# A lower bound from separate bonds, with squares for the couplings between them: 6 electrons in 5 orbitals of the molecule OOC1N=CN1

The molecule C₂H₄N₂O₂ (SMILES OOC1N=CN1, with its heavy atoms numbered from the left). Bond lengths in Å: C3–N4 1.47; N4–C5 1.29. We keep 6 electrons in 5 atom-centred combinations of RHF/6-31G orbitals, and freeze the other 40. They are 1 = sp(C3→N4), 2 = sp(N4→C3), 3 = sp(N6), 4 = p(N4), 5 = p(C5). Only the Coulomb integrals (pp|qq) and the larger exchange integrals (pq|pq) are kept, and the mean field of the others is included in h. Off-diagonal elements of h that are smaller than 20 millihartree are dropped.

H = Σ h_pq E_pq + ½ Σ (pq|rs) (E_pq E_rs − δ_qr E_ps), where E_pq = a†_p↑ a_q↑ + a†_p↓ a_q↓. It is defined by these rounded integrals, in millihartree, with h_pq = h_qp and (pq|rs) = (qp|rs) = (rs|pq). Any others are zero.
h11 = −2314, h22 = −2743, h33 = −2233, h44 = −2455, h55 = −2023, h12 = −443, h13 = 22, h35 = −135, h45 = −164
(11|11) = 797, (11|22) = 501, (11|33) = 304, (11|44) = 393, (11|55) = 280, (22|22) = 901, (22|33) = 249, (22|44) = 692, (22|55) = 341, (33|33) = 723, (33|44) = 235, (33|55) = 321, (44|44) = 702, (44|55) = 344, (55|55) = 622
(24|24) = 64

Proved bounds are rounded outwards, the gaps between them come from the printed numbers, and a number after “at most” is rounded up. Means, estimates and other approximate numbers below are rounded one at a time, so a list of them can miss its exact total in the last digit, and one that shows as zero may just be small. The bounds and gains that are used to compare choices come from unrounded coefficients, so a proof with rounded ones can differ from them. Choices that are combined are tuned again together, so their gains do not simply add.

The aim is to bound the lowest energy E of 6 electrons from below, while solving nothing larger than two orbitals. Write E12 for E_pq with p = 1 and q = 2, n1 = E11, T12 = E12 + E21, d1 = n1 (n1 − 1)/2 for double occupation, and |X|² = X†X.

An exchange integral K = (pq|pq) contributes −½ K n_p n_q − 2K S_p·S_q + K P_pq to H, where S_p is the spin in orbital p and P_pq = (E_pq² + E_qp²)/2 moves a pair. Between fragments, count its first term as part of the Coulomb repulsion.

## Choosing the fragments

Keep together pairs of orbitals that form bonds in the Hartree–Fock state, and give each fragment the number of electrons that it has there, rounded:
A: orbitals 1 and 2, joined by h12 = −443, with two electrons
B: orbital 3, with two electrons
C: orbitals 4 and 5, joined by h45 = −164, with two electrons
Solving each bond in the mean field of the rest gives occupations near m = (0.9, 1.1, 2, 1.1, 0.9). The potential that these put on each orbital from the other fragments is (1292.3, 1530.9, 1094.9, 1549.7, 1269.1). Measure each fragment's excess of electrons Q, and each bond's dipole D, from them:
QA = n1 + n2 − 2, QB = n3 − 2, QC = n4 + n5 − 2
DA = (n1 − n2)/2 + 0.1, DC = (n4 − n5)/2 − 0.1

Then, with the mean field's double counting as the constant,
H = −3941.86 + HA + HB + HC + W + 22 T13 − 135 T35 − 128 S2·S4 + 64 P24
HA = −1021.7 n1 − 1212.1 n2 + 797 d1 + 901 d2 + 501 n1 n2 − 443 T12
HB = −1138.1 n3 + 723 d3
HC = −905.3 n4 − 753.9 n5 + 702 d4 + 622 d5 + 344 n4 n5 − 164 T45
W = 276.5 QA QB + 418.5 QA QC + 216 QA DC + 278 QB QC + 55 QB DA − 86 QB DC − 164 QC DA − 206 DA DC

## A trial state

Each bond's lowest singlet comes from a 3 × 3 matrix. With the electrons created in the order of their orbitals, up before down, the fragments' states are close to
φA = 36|20⟩ + 50|↑↓⟩ − 50|↓↑⟩ + 47|02⟩, with ⟨HA⟩ ≈ −2468.9 and ⟨DA²⟩ ≈ 0.40
φB = |2⟩, with ⟨HB⟩ ≈ −1553.2
φC = 39|20⟩ + 50|↑↓⟩ − 50|↓↑⟩ + 26|02⟩, with ⟨HC⟩ ≈ −1527.4 and ⟨DC²⟩ ≈ 0.29
From the unrounded means, their product Φ has an energy of about −9491.4. Mixing in a little of what the couplings do to it, in amounts that are tuned numerically with the whole of H, gives
ψ = (1 + 0.11 DA DC − 0.02 E13 − 0.06 E43 + 0.27 E53) Φ
and summing exactly over its determinants shows that E ≤ −9544.6.

## A first bound

Each T lies between −2 and 2, so the hops between fragments contribute at least −314. Each P_pq − 2 S_p·S_q is at least −1, as its two parts act on different occupations, so the exchange contributes at least −64. W has only cross terms, and since 2xy ≥ −x² − y², it becomes a sum of squares once enough of each Q² and D² is added. What is added is subtracted from that fragment's Hamiltonian. The amounts are tuned numerically. A Q² costs nothing so long as the fragment still prefers its own number of electrons, but a D² costs its mean value, so the tuning keeps those small.

Completing squares exactly, with the last Q eliminated, confirms that
W + 514 QA² + 257 QB² + 314 QC² + 140 DA² + 157 DC² ≥ 0.
Subtract from each fragment's Hamiltonian all the terms that were added for it to complete squares, and also μQ, with μ = −153, which changes nothing as the Q add up to zero. Its lowest levels with each number of electrons, rounded down, are then these.

| fragment | 0 | 1 | 2 | 3 | 4 |
| --- | --- | --- | --- | --- | --- |
| A | −2363.4 | −2270.7 | −2527.7 | −2341.1 | −2517.0 |
| B | −1334.0 | −1548.1 | −1553.2 | none | none |
| C | −1563.6 | −1512.1 | −1579.9 | −1505.9 | −1570.0 |

Adding the lowest of each gives E ≥ −3941.86 − 314 − 64 − 2527.7 − 1553.2 − 1579.9 = −9980.66.

The lower bound is at most 436.1 below the upper bound. Evaluating each nonnegative part in ψ shows where that slack lies.

| part | slack |
| --- | --- |
| the bound on the hops | 227.0 |
| the bound on the exchange | 64.0 |
| the quadratic form | 126.0 |
| fragment A, above its lowest level | 4.0 |
| fragment B, above its lowest level | 0.5 |
| fragment C, above its lowest level | 14.5 |
| rounding of the total and of the rows above | 0.1 |

## What to improve

The couplings lower the energy from Φ to ψ by only about 53.2, as they act at second order, while this bound pays for them at first order. The cure is to use squares whose large part gives zero on Φ.

For the hops, it may help to use each bond's bonding and antibonding orbitals, which are nearly full and nearly empty unless the bond is stretched. Name them after the bond, with a star for antibonding. Before normalizing, simple ones are
A = (1, 1) and A* = (1, −1) on orbitals 1 and 2, with ⟨nA*⟩ ≈ 0.02 in φA
C = (1, 1) and C* = (1, −1) on orbitals 4 and 5, with ⟨nC*⟩ ≈ 0.10 in φC
Between the normalized orbitals, the hops are
(22/√2) T(A, 3) + (22/√2) T(A*, 3) − (135/√2) T(3, C) + (135/√2) T(3, C*)

With the best coefficients, better squares would gain this much (computed, not proved).

| better squares for | gain |
| --- | --- |
| the hops as they stand | 214.1 |
| the hops in terms of bonding and antibonding orbitals | 207.9 |
| the exchange | 46.5 |
| the dipoles | 101.1 |

Combined with the exchange and the dipoles, the two ways of treating the hops would gain about 364.9 and 365.6 in all, when tuned together. Treat the hops in terms of bonding and antibonding orbitals, the exchange and the dipoles.

Besides rounding, two things can make a proof fall short: its tuning leaves safety margins, and it doesn't split a coupling between two fragments if either unrounded part would be under a fifth of it.

## Squares for the hops that Pauli's principle blocks

A hop τ T between two nearly full orbitals p and q can hardly act. Summing over spin, |α a_p† − τ a_q†|²/α = τ T_pq + α (2 − n_p) + (τ²/α)(2 − n_q), in which both new terms nearly vanish on Φ. Between two nearly empty orbitals, use |α a_p + τ a_q|²/α in the same way. With α tuned, and rounding up,
(22/√2) T(A, 3) + 41(2 − nA) + 6(2 − n3) ≥ 0
−(135/√2) T(3, C) + 88.5(2 − n3) + 103(2 − nC) ≥ 0

## Squares for the charge transfer

Let [Q > 0] and [Q < 0] project on too many and too few electrons in the fragment of orbital p. Removing an electron from p either starts from Q > 0 or ends at Q < 0, so, summing over spin,
|α a_p [Q > 0] + τ a_q|²/α + |α′ a_p† [Q < 0] − τ a_q†|²/α′ = τ T_pq + α n_p [Q > 0] + (τ²/α) n_q + α′ (2 − n_p) [Q < 0] + (τ²/α′)(2 − n_q).
The terms with α and α′ act only on ionized fragments, whose levels have room to come down. A hop's coefficient can be split into a part τ for each of its ends, to use the room in both fragments. With tuned values, and rounding up,
(22/√2) T(A*, 3) + 67 nA* [QA > 0] + 3.7 n3 + 218(2 − nA*) [QA < 0] + 1.2(2 − n3) ≥ 0
(106/√2) T(3, C*) + 186(2 − n3) [QB < 0] + 30.3(2 − nC*) ≥ 0
(29/√2) T(3, C*) + 60 nC* [QC > 0] + 7.1 n3 + 99(2 − nC*) [QC < 0] + 4.3(2 − n3) ≥ 0

## Squares for the exchange

The spin S_p of one orbital in a bond turns the bond's singlet into its triplet. So does the anti-Hermitian spin current S_pq − S_qp, where S_pq = ½ a_p† σ a_q with σ the Pauli matrices. A combination Y of the two annihilates the singlet if, apart from its sign, the current's coefficient is the covalent amplitude divided by the sum of the ionic ones. Rounding that gives
Y2 = S2 + 0.6(S12 − S21)

For a spin S_r in another fragment, summing over components, |α Y_p + ½ τ S_r|²/α = τ S_p·S_r + α |Y_p|² + (τ²/4α) S_r², and α can grow until an excited level of p's fragment comes down to its ground state. With tuned values, and rounding up,
−128 S2·S4 + 264|Y2|² + 15.6 S4² ≥ 0

Removing a pair from orbital p, with b_p = a_p↓ a_p↑, either starts from Q > 0 in its fragment or ends at Q < −1. With brackets for the projectors on these, and e_p = 1 − n_p + d_p for an empty orbital, the squares |α b_p [Q > 0] + τ b_q|²/α + |α′ b_p† [Q < −1] + τ b_q†|²/α′ give, after rounding up,
64 P24 + 214 d2 [QA > 0] + 19.2 d4 + 673 e2 [QA < −1] + 6.1 e4 ≥ 0

## Squares for the dispersion

Give half of each product of two dipoles to each of its bonds. The terms of W with a dipole are then Σ D V, where the fields are
VA = 55 QB − 164 QC − 103 DC
VC = 216 QA − 86 QB − 103 DA
D doesn't vanish on a bond's state φ, but the anti-Hermitian current E_pq − E_qp excites φ in nearly the same way. So R = D + y (E_pq − E_qp) nearly annihilates it, when y minimizes the length of Rφ:
RA = DA − 0.41(E12 − E21), with ⟨|RA|²⟩ ≈ 0.000 in φA
RC = DC − 0.32(E45 − E54), with ⟨|RC|²⟩ ≈ 0.003 in φC
The current drops out of the cross term of the square w |R + V/2w|² = w |R|² + D V + V²/4w, because it commutes with V. That replaces D V by −V²/4w, a polarization energy, and subtracts w |R|² from the bond's Hamiltonian. So w can grow until that brings one of the bond's other levels down to φ. Tuning all the coefficients together gives w = 555 for A and w = 259 for C. What is left of W is its terms with two Q, which we call W′.

## The improved bound

Completing squares exactly, with the last Q eliminated, confirms that
W′ − VA²/2220 − VC²/1036 + 308 QA² + 119 QB² + 206 QC² + 26 DA² + 14 DC² ≥ 0.
Subtract from each fragment's Hamiltonian all the terms that were added for it to complete squares, and also μQ, with μ = −17, which changes nothing as the Q add up to zero. Its lowest levels with each number of electrons, rounded down, are then these.

| fragment | 0 | 1 | 2 | 3 | 4 |
| --- | --- | --- | --- | --- | --- |
| A | −2462.9 | −2474.9 | −2481.1 | −2476.6 | −2317.5 |
| B | −1082.0 | −1570.9 | −1574.8 | none | none |
| C | −1331.5 | −1614.8 | −1619.7 | −1616.6 | −1550.4 |

Adding the lowest of each gives E ≥ −3941.86 − 2481.1 − 1574.8 − 1619.7 = −9617.46.

The lower bound is at most 72.9 below the upper bound. Evaluating each nonnegative part in ψ shows where that slack lies.

| part | slack |
| --- | --- |
| the squares for T(A, 3) | 1.6 |
| the squares for T(A*, 3) | 6.3 |
| the squares for T(3, C) | 11.1 |
| the squares for T(3, C*) | 15.0 |
| the squares for S2·S4 | 8.0 |
| the squares for P24 | 5.1 |
| the square with RA | 2.5 |
| the square with RC | 3.8 |
| the quadratic form | 11.2 |
| fragment A, above its lowest level | 0.7 |
| fragment B, above its lowest level | 0.4 |
| fragment C, above its lowest level | 7.3 |
| rounding of the total and of the rows above | −0.1 |

## Result

So, rounding outwards, −9617.5 ≤ E ≤ −9544.6 is proved for this Hamiltonian. The window is 72.9 millihartree wide. Diagonalizing in floating point gives E ≈ −9551.5, which isn't part of the proof.

# The same method for 6 electrons in 5 orbitals of the molecule OOC1N=CN1 with its N4–C5 bond stretched to 1.50 Å

The molecule C₂H₄N₂O₂ (SMILES OOC1N=CN1, with its heavy atoms numbered from the left), with its N4–C5 bond stretched from 1.29 to 1.50 Å. Bond lengths in Å: C3–N4 1.46; C5–N6 1.34. We keep 6 electrons in 5 atom-centred combinations of RHF/6-31G orbitals, and freeze the other 40. They are 1 = sp(C3→N4), 2 = sp(N4→C3), 3 = p(N6), 4 = p(N4), 5 = p(C5). Only the Coulomb integrals (pp|qq) and the larger exchange integrals (pq|pq) are kept, and the mean field of the others is included in h. Off-diagonal elements of h that are smaller than 20 millihartree are dropped.

H = Σ h_pq E_pq + ½ Σ (pq|rs) (E_pq E_rs − δ_qr E_ps), where E_pq = a†_p↑ a_q↑ + a†_p↓ a_q↓. It is defined by these rounded integrals, in millihartree, with h_pq = h_qp and (pq|rs) = (qp|rs) = (rs|pq). Any others are zero.
h11 = −2361, h22 = −2761, h33 = −2184, h44 = −2430, h55 = −1943, h12 = −463, h35 = −145, h45 = −117
(11|11) = 803, (11|22) = 509, (11|33) = 311, (11|44) = 396, (11|55) = 271, (22|22) = 910, (22|33) = 251, (22|44) = 674, (22|55) = 313, (33|33) = 707, (33|44) = 234, (33|55) = 331, (44|44) = 664, (44|55) = 310, (55|55) = 610
(24|24) = 62

The aim is to bound the lowest energy E of 6 electrons from below, while solving nothing larger than two orbitals.

## Choosing the fragments

Keep together pairs of orbitals that form bonds in the Hartree–Fock state, and give each fragment the number of electrons that it has there, rounded:
A: orbitals 1 and 2, joined by h12 = −463, with two electrons
B: orbital 3, with two electrons
C: orbitals 4 and 5, joined by h45 = −117, with two electrons
Solving each bond in the mean field of the rest gives occupations near m = (0.9, 1.1, 2, 1.2, 0.8). The potential that these put on each orbital from the other fragments is (1314, 1524, 1101.6, 1531.7, 1250.2). Measure each fragment's excess of electrons Q, and each bond's dipole D, from them:
QA = n1 + n2 − 2, QB = n3 − 2, QC = n4 + n5 − 2
DA = (n1 − n2)/2 + 0.1, DC = (n4 − n5)/2 − 0.2

Then, with the mean field's double counting as the constant,
H = −3950.2 + HA + HB + HC + W − 145 T35 − 124 S2·S4 + 62 P24
HA = −1047 n1 − 1237 n2 + 803 d1 + 910 d2 + 509 n1 n2 − 463 T12
HB = −1082.4 n3 + 707 d3
HC = −898.3 n4 − 692.8 n5 + 664 d4 + 610 d5 + 310 n4 n5 − 117 T45
W = 281 QA QB + 405.75 QA QC + 227.5 QA DC + 282.5 QB QC + 60 QB DA − 97 QB DC − 144.5 QC DA − 205 DA DC

## A trial state

Each bond's lowest singlet comes from a 3 × 3 matrix. With the electrons created in the order of their orbitals, up before down, the fragments' states are close to
φA = 37|20⟩ + 50|↑↓⟩ − 50|↓↑⟩ + 47|02⟩, with ⟨HA⟩ ≈ −2550.2 and ⟨DA²⟩ ≈ 0.41
φB = |2⟩, with ⟨HB⟩ ≈ −1457.8
φC = 41|20⟩ + 50|↑↓⟩ − 50|↓↑⟩ + 18|02⟩, with ⟨HC⟩ ≈ −1419.2 and ⟨DC²⟩ ≈ 0.25
From the unrounded means, their product Φ has an energy of about −9377.4. Mixing in a little of what the couplings do to it, in amounts that are tuned numerically with the whole of H, gives
ψ = (1 + 0.12 DA DC − 0.11 E43 + 0.35 E53) Φ
and summing exactly over its determinants shows that E ≤ −9456.4.

## A first bound

Each T lies between −2 and 2, so the hops between fragments contribute at least −290. Each P_pq − 2 S_p·S_q is at least −1, as its two parts act on different occupations, so the exchange contributes at least −62.

Completing squares exactly, with the last Q eliminated, confirms that
W + 527 QA² + 205 QB² + 278 QC² + 135 DA² + 162 DC² ≥ 0.
Subtract from each fragment's Hamiltonian all the terms that were added for it to complete squares, and also μQ, with μ = −165, which changes nothing as the Q add up to zero. Its lowest levels with each number of electrons, rounded down, are then these.

| fragment | 0 | 1 | 2 | 3 | 4 |
| --- | --- | --- | --- | --- | --- |
| A | −2439.4 | −2339.3 | −2607.3 | −2412.5 | −2598.4 |
| B | −1150.0 | −1452.4 | −1457.8 | none | none |
| C | −1448.5 | −1422.1 | −1466.4 | −1414.5 | −1456.7 |

Adding the lowest of each gives E ≥ −3950.2 − 290 − 62 − 2607.3 − 1457.8 − 1466.4 = −9833.7.

The lower bound is at most 377.3 below the upper bound.

| part | slack |
| --- | --- |
| the bound on the hops | 168.9 |
| the bound on the exchange | 62.0 |
| the quadratic form | 125.3 |
| fragment A, above its lowest level | 3.3 |
| fragment B, above its lowest level | 1.0 |
| fragment C, above its lowest level | 16.7 |
| rounding of the total and of the rows above | 0.1 |

## What to improve

The couplings lower the energy from Φ to ψ by only about 79.0, as they act at second order, while this bound pays for them at first order.

For the hops, it may help to use each bond's bonding and antibonding orbitals, which are nearly full and nearly empty unless the bond is stretched. Before normalizing, simple ones are
A = (1, 1) and A* = (1, −1) on orbitals 1 and 2, with ⟨nA*⟩ ≈ 0.02 in φA
C = (4, 3) and C* = (3, −4) on orbitals 4 and 5, with ⟨nC*⟩ ≈ 0.14 in φC
Between the normalized orbitals, the hops are
−87 T(3, C) + 116 T(3, C*)

With the best coefficients, better squares would gain this much (computed, not proved).

| better squares for | gain |
| --- | --- |
| the hops as they stand | 155.3 |
| the hops in terms of bonding and antibonding orbitals | 130.7 |
| the exchange | 45.4 |
| the dipoles | 91.3 |

Combined with the exchange and the dipoles, the two ways of treating the hops would gain about 301.3 and 284.7 in all, when tuned together. Treat the hops as they stand, the exchange and the dipoles.

## Squares for the charge transfer

With tuned values, and rounding up,
−145 T35 + 244(2 − n3) [QB < 0] + 86.2(2 − n5) ≥ 0

## Squares for the exchange

The spin S_p of one orbital in a bond turns the bond's singlet into its triplet. So does the anti-Hermitian spin current S_pq − S_qp, where S_pq = ½ a_p† σ a_q with σ the Pauli matrices. A combination Y of the two annihilates the singlet if, apart from its sign, the current's coefficient is the covalent amplitude divided by the sum of the ionic ones. Rounding that gives
Y2 = S2 + 0.6(S12 − S21)

With tuned values, and rounding up,
−124 S2·S4 + 249|Y2|² + 15.5 S4² ≥ 0

Removing a pair from orbital p, with b_p = a_p↓ a_p↑, either starts from Q > 0 in its fragment or ends at Q < −1. With brackets for the projectors on these, and e_p = 1 − n_p + d_p for an empty orbital, the squares |α b_p [Q > 0] + τ b_q|²/α + |α′ b_p† [Q < −1] + τ b_q†|²/α′ give
62 P24 + 259 d2 [QA > 0] + 14.9 d4 + 1249 e2 [QA < −1] + 3.1 e4 ≥ 0

## Squares for the dispersion

The terms of W with a dipole are then Σ D V, where the fields are
VA = 60 QB − 144.5 QC − 102.5 DC
VC = 227.5 QA − 97 QB − 102.5 DA
D doesn't vanish on a bond's state φ, but the anti-Hermitian current E_pq − E_qp excites φ in nearly the same way. So R = D + y (E_pq − E_qp) nearly annihilates it, when y minimizes the length of Rφ:
RA = DA − 0.42(E12 − E21), with ⟨|RA|²⟩ ≈ 0.000 in φA
RC = DC − 0.28(E45 − E54), with ⟨|RC|²⟩ ≈ 0.013 in φC
Tuning all the coefficients together gives w = 627 for A and w = 222 for C.

## The improved bound

Completing squares exactly, with the last Q eliminated, confirms that
W′ − VA²/2508 − VC²/888 + 332 QA² + 143 QB² + 181 QC² + 32 DA² + 14 DC² ≥ 0.
Subtract from each fragment's Hamiltonian all the terms that were added for it to complete squares, and also μQ, with μ = 16, which changes nothing as the Q add up to zero. Its lowest levels with each number of electrons, rounded down, are then these.

| fragment | 0 | 1 | 2 | 3 | 4 |
| --- | --- | --- | --- | --- | --- |
| A | −2551.6 | −2051.2 | −2563.7 | −2560.0 | −2444.6 |
| B | −1028.0 | −1453.4 | −1457.8 | none | none |
| C | −877.0 | −1299.7 | −1564.0 | −1560.4 | −1448.6 |

Adding the lowest of each gives E ≥ −3950.2 − 2563.7 − 1457.8 − 1564 = −9535.7.

The lower bound is at most 79.3 below the upper bound.

| part | slack |
| --- | --- |
| the squares for T35 | 15.2 |
| the squares for S2·S4 | 7.8 |
| the squares for P24 | 4.4 |
| the square with RA | 2.9 |
| the square with RC | 7.4 |
| the quadratic form | 13.9 |
| fragment A, above its lowest level | 0.3 |
| fragment B, above its lowest level | 0.8 |
| fragment C, above its lowest level | 26.5 |
| rounding of the total and of the rows above | 0.1 |

## Result

So −9535.7 ≤ E ≤ −9456.4 is proved for this Hamiltonian. The window is 79.3 millihartree wide. Diagonalizing in floating point gives E ≈ −9469.6, which isn't part of the proof.

# The same method for 6 electrons in 5 orbitals of the molecule OOC1N=CN1 with its N4–C5 bond stretched to 1.90 Å

The molecule C₂H₄N₂O₂ (SMILES OOC1N=CN1, with its heavy atoms numbered from the left), with its N4–C5 bond stretched from 1.29 to 1.90 Å. Bond lengths in Å: C3–N4 1.44; C5–N6 1.31. We keep 6 electrons in 5 atom-centred combinations of RHF/6-31G orbitals, and freeze the other 40. They are 1 = sp(C3→N4), 2 = sp(N4→C3), 3 = p(C5), 4 = p(N6), 5 = p(N4). Only the Coulomb integrals (pp|qq) and the larger exchange integrals (pq|pq) are kept, and the mean field of the others is included in h. Off-diagonal elements of h that are smaller than 20 millihartree are dropped.

H = Σ h_pq E_pq + ½ Σ (pq|rs) (E_pq E_rs − δ_qr E_ps), where E_pq = a†_p↑ a_q↑ + a†_p↓ a_q↓. It is defined by these rounded integrals, in millihartree, with h_pq = h_qp and (pq|rs) = (qp|rs) = (rs|pq). Any others are zero.
h11 = −2429, h22 = −2861, h33 = −1729, h44 = −2112, h55 = −2476, h12 = −487, h34 = −149, h35 = −60
(11|11) = 807, (11|22) = 518, (11|33) = 252, (11|44) = 314, (11|55) = 401, (22|22) = 923, (22|33) = 268, (22|44) = 248, (22|55) = 664, (33|33) = 614, (33|44) = 339, (33|55) = 257, (44|44) = 708, (44|55) = 227, (55|55) = 637
(25|25) = 62

The aim is to bound the lowest energy E of 6 electrons from below, while solving nothing larger than two orbitals.

## Choosing the fragments

Keep together pairs of orbitals that form bonds in the Hartree–Fock state, and give each fragment the number of electrons that it has there, rounded:
A: orbitals 1 and 2, joined by h12 = −487, with two electrons
B: orbitals 3 and 4, joined by h34 = −149, with two electrons
C: orbital 5, with two electrons
Solving each bond in the mean field of the rest gives occupations near m = (1, 1, 0.6, 1.4, 2). The potential that these put on each orbital from the other fragments is (1392.8, 1774, 1034, 1016, 1506). Measure each fragment's excess of electrons Q, and each bond's dipole D, from them:
QA = n1 + n2 − 2, QB = n3 + n4 − 2, QC = n5 − 2
DA = (n1 − n2)/2, DB = (n3 − n4)/2 + 0.4

Then, with the mean field's double counting as the constant,
H = −4110.8 + HA + HB + HC + W − 60 T35 − 124 S2·S5 + 62 P25
HA = −1036.2 n1 − 1087 n2 + 807 d1 + 923 d2 + 518 n1 n2 − 487 T12
HB = −695 n3 − 1096 n4 + 614 d3 + 708 d4 + 339 n3 n4 − 149 T34
HC = −970 n5 + 637 d5
W = 270.5 QA QB + 517 QA QC − 21 QA DB + 242 QB QC + 25 QB DA − 232 QC DA + 30 QC DB − 82 DA DB

## A trial state

Each bond's lowest singlet comes from a 3 × 3 matrix. With the electrons created in the order of their orbitals, up before down, the fragments' states are close to
φA = 42|20⟩ + 50|↑↓⟩ − 50|↓↑⟩ + 42|02⟩, with ⟨HA⟩ ≈ −2421.0 and ⟨DA²⟩ ≈ 0.41
φB = 12|20⟩ + 37|↑↓⟩ − 37|↓↑⟩ + 50|02⟩, with ⟨HB⟩ ≈ −1702.8 and ⟨DB²⟩ ≈ 0.30
φC = |2⟩, with ⟨HC⟩ ≈ −1303.0
From the unrounded means, their product Φ has an energy of about −9537.6. Mixing in a little of what the couplings do to it, in amounts that are tuned numerically with the whole of H, gives
ψ = (1 + 0.05 DA DB + 0.14 E35 − 0.13 E45) Φ
and summing exactly over its determinants shows that E ≤ −9558.0.

## A first bound

Each T lies between −2 and 2, so the hops between fragments contribute at least −120. Each P_pq − 2 S_p·S_q is at least −1, as its two parts act on different occupations, so the exchange contributes at least −62.

Completing squares exactly, with the last Q eliminated, confirms that
W + 510 QA² + 159 QB² + 315 QC² + 115 DA² + 36 DB² ≥ 0.
Subtract from each fragment's Hamiltonian all the terms that were added for it to complete squares, and also μQ, with μ = −15, which changes nothing as the Q add up to zero. Its lowest levels with each number of electrons, rounded down, are then these.

| fragment | 0 | 1 | 2 | 3 | 4 |
| --- | --- | --- | --- | --- | --- |
| A | −2070.0 | −2103.1 | −2470.2 | −2295.7 | −2454.4 |
| B | −671.8 | −1322.7 | −1713.8 | −1710.1 | −1515.8 |
| C | −1290.0 | −1300.0 | −1303.0 | none | none |

Adding the lowest of each gives E ≥ −4110.8 − 120 − 62 − 2470.2 − 1713.8 − 1303 = −9779.8.

The lower bound is at most 221.8 below the upper bound.

| part | slack |
| --- | --- |
| the bound on the hops | 85.0 |
| the bound on the exchange | 62.0 |
| the quadratic form | 71.9 |
| fragment A, above its lowest level | 1.9 |
| fragment B, above its lowest level | 0.8 |
| fragment C, above its lowest level | 0.2 |

## What to improve

The couplings lower the energy from Φ to ψ by only about 20.4, as they act at second order, while this bound pays for them at first order.

For the hops, it may help to use each bond's bonding and antibonding orbitals, which are nearly full and nearly empty unless the bond is stretched. Before normalizing, simple ones are
A = (1, 1) and A* = (1, −1) on orbitals 1 and 2, with ⟨nA*⟩ ≈ 0.02 in φA
B = (1, 2) and B* = (2, −1) on orbitals 3 and 4, with ⟨nB*⟩ ≈ 0.06 in φB
Between the normalized orbitals, the hops are
−(60/√5) T(B, 5) − (120/√5) T(B*, 5)

With the best coefficients, better squares would gain this much (computed, not proved).

| better squares for | gain |
| --- | --- |
| the hops as they stand | 60.6 |
| the hops in terms of bonding and antibonding orbitals | 53.2 |
| the exchange | 51.4 |
| the dipoles | 54.1 |

Combined with the exchange and the dipoles, the two ways of treating the hops would gain about 202.0 and 196.8 in all, when tuned together. Treat the hops as they stand, the exchange and the dipoles.

## Squares for the charge transfer

With tuned values, and rounding up,
−60 T35 + 194(2 − n5) [QC < 0] + 18.6(2 − n3) ≥ 0

## Squares for the exchange

The spin S_p of one orbital in a bond turns the bond's singlet into its triplet. So does the anti-Hermitian spin current S_pq − S_qp, where S_pq = ½ a_p† σ a_q with σ the Pauli matrices. A combination Y of the two annihilates the singlet if, apart from its sign, the current's coefficient is the covalent amplitude divided by the sum of the ionic ones. Rounding that gives
Y2 = S2 + 0.6(S12 − S21)

The spin of a filled or empty orbital gives zero on Φ as it is, so there Y_p = S_p. With tuned values, and rounding up,
−124 S2·S5 + 278|Y2|² + 13.9 S5² ≥ 0

Removing a pair from orbital p, with b_p = a_p↓ a_p↑, either starts from Q > 0 in its fragment or ends at Q < −1. With brackets for the projectors on these, and e_p = 1 − n_p + d_p for an empty orbital, the squares |α b_p [Q > 0] + τ b_q|²/α + |α′ b_p† [Q < −1] + τ b_q†|²/α′ give
32 P25 + 311 d2 [QA > 0] + 3.3 d5 + 1575 e2 [QA < −1] + 0.7 e5 ≥ 0
30 P25 + 85 e5 [QC < −1] + 10.6 e2 ≥ 0

## Squares for the dispersion

The terms of W with a dipole are then Σ D V, where the fields are
VA = 25 QB − 232 QC − 41 DB
VB = −21 QA + 30 QC − 41 DA
D doesn't vanish on a bond's state φ, but the anti-Hermitian current E_pq − E_qp excites φ in nearly the same way. So R = D + y (E_pq − E_qp) nearly annihilates it, when y minimizes the length of Rφ:
RA = DA − 0.42(E12 − E21), with ⟨|RA|²⟩ ≈ 0.000 in φA
RB = DB − 0.33(E34 − E43), with ⟨|RB|²⟩ ≈ 0.018 in φB
Tuning all the coefficients together gives w = 609 for A and w = 123 for B.

## The improved bound

Completing squares exactly, with the last Q eliminated, confirms that
W′ − VA²/2436 − VB²/492 + 283 QA² + QB² + 280 QC² + 6 DA² + 5 DB² ≥ 0.
Subtract from each fragment's Hamiltonian all the terms that were added for it to complete squares, and also μQ, with μ = 152, which changes nothing as the Q add up to zero. Its lowest levels with each number of electrons, rounded down, are then these.

| fragment | 0 | 1 | 2 | 3 | 4 |
| --- | --- | --- | --- | --- | --- |
| A | −2413.6 | −1801.9 | −2426.4 | −2422.6 | −2191.4 |
| B | 242.3 | −1030.4 | −1734.7 | −1731.3 | −1232.5 |
| C | −1289.7 | −1302.5 | −1306.3 | none | none |

Adding the lowest of each gives E ≥ −4110.8 − 2426.4 − 1734.7 − 1306.3 = −9578.2.

The lower bound is at most 20.2 below the upper bound.

| part | slack |
| --- | --- |
| the squares for T35 | 3.4 |
| the squares for S2·S5 | 0.7 |
| the squares for P25 | 5.3 |
| the square with RA | 1.7 |
| the square with RB | 3.2 |
| the quadratic form | 3.1 |
| fragment A, above its lowest level | 0.7 |
| fragment B, above its lowest level | 1.9 |
| fragment C, above its lowest level | 0.2 |

## Result

So −9578.2 ≤ E ≤ −9558.0 is proved for this Hamiltonian. The window is 20.2 millihartree wide. Diagonalizing in floating point gives E ≈ −9561.0, which isn't part of the proof.